Three different atoms in a one-dimensional trap

Atoms A, B and C of masses 1, 2 and 3 move on a continuous line, each in a harmonic trap with ħ = ω = 1. Pairs repel by gδ(x − x′), with g(AB) = 0, g(AC) = 10 and g(BC) = 10. E is the lowest level of even parity of the internal motion, without the centre of mass's ½.

Bounds are rounded outwards (lower ones down, upper ones up). Gaps come from the printed numbers.

In mass-scaled coordinates this is a plane oscillator, where a pair of reduced mass μ makes a δ line of strength γ = g√μ: 10√(3/4) = 8.6603 for AC and 10√(6/5) = 10.954 for BC. Each ordering fills a wedge of angle φ, with cos²φ = (2/3) × (3/4)/1² = 1/2 (45.00°) for BAC, cos²φ = (2/3) × (6/5)/2² = 1/5 (63.43°) for ABC and cos²φ = (3/4) × (6/5)/3² = 1/10 (71.57°) for ACB. Free levels are 1, 3, 3, 3, 5, 5, 5, 5, …, and hard cores on all three pairs give 1 + 180°/71.57° in ACB, so 1 ≤ E ≤ 3.516.

In the free state with (0, 0) quanta along and across AB, √π V = 8.6603 + 10.954 ≈ 19.614, so first order estimates 1 + 19.614/√π = 12.066, beyond even the hard-core value.

Weinstein weakens each line by letting it act on only n Hermite modes. With G their free resolvent, each negative eigenvalue of 1/γ + G(ε) is a level lifted above ε. Take ε = 2.31 and the mode exp(−x²/2), which leaves 1.81 for the motion across. On one line G = Γ(−0.655)/2Γ(−0.155) = 0.2737. Between lines √π G = Σⱼ C(2j, j) 4⁻ʲ cos²ʲφ/(2j + 1 − ε):
AC and BC: −1/1.31 + (1/20)/0.69 + (3/800)/2.69 + (1/3200)/4.69 + 2.73×10⁻⁵/6.69 + …, so the whole series gives G = −0.3890.
On AC and BC, 1/γ + G = [[0.1155 + 0.2737, −0.3890], [−0.3890, 0.0913 + 0.2737]], with eigenvalues −0.012 and 0.766. Of one free level under 2.31, none can stay, so E ≥ 2.31. At 2.36, [[0.439, −0.370], [−0.370, 0.415]] lifts zero of one, too few.

Rayleigh–Ritz with polynomials in each wedge's polar coordinates gives upper bounds. Gaps are relative to the shift from 1, about 1.56.
n | trial functions | lower | upper | gap | time
1 | 7 | 2.31 | 2.71 | 26% | 30 ms
2 | 19 | 2.531 | 2.560 | 1.9% | 40 ms
4 | 61 | 2.5512 | 2.5561 | 0.31% | 40 ms
8 | 127 | 2.5547 | 2.5560 | 0.083% | 60 ms
16 | 271 | 2.55559 | 2.55596 | 0.024% | 0.11 s
32 | 433 | 2.55584 | 2.55596 | 0.0077% | 0.23 s
So 2.55584 ≤ E ≤ 2.55596. Eight modes give 1.900 without AC (whose trial ⟨V⟩ is 0.062) and 1.876 without BC (whose trial ⟨V⟩ is 0.051).

The same methods enclose the other low levels of this symmetry.
level | free | bounds (lower at n = 8) | all cores hard
second | 3 | [3.37836, 3.37853] | 1 + 180°/63.43° ≈ 3.838 in ABC
third | 3 | [4.204537, 4.204541] | 1 + 180°/45.00° ≈ 5.000 in BAC
fourth | 3 | [4.5194, 4.5233] | 3 + 180°/71.57° ≈ 5.515 in ACB
fifth | 5 | [5.35238, 5.35295] | 3 + 180°/63.43° ≈ 5.838 in ABC
sixth | 5 | [5.824309, 5.824312] | 1 + 360°/71.57° ≈ 6.030 in ACB

Scaling all couplings:
g(AC), g(BC) | lower at n = 16 | upper
1, 1 | 1.75828 | 1.75840
5, 5 | 2.43759 | 2.43797
20, 20 | 2.61009 | 2.61044
100, 100 | 2.65019 | 2.65052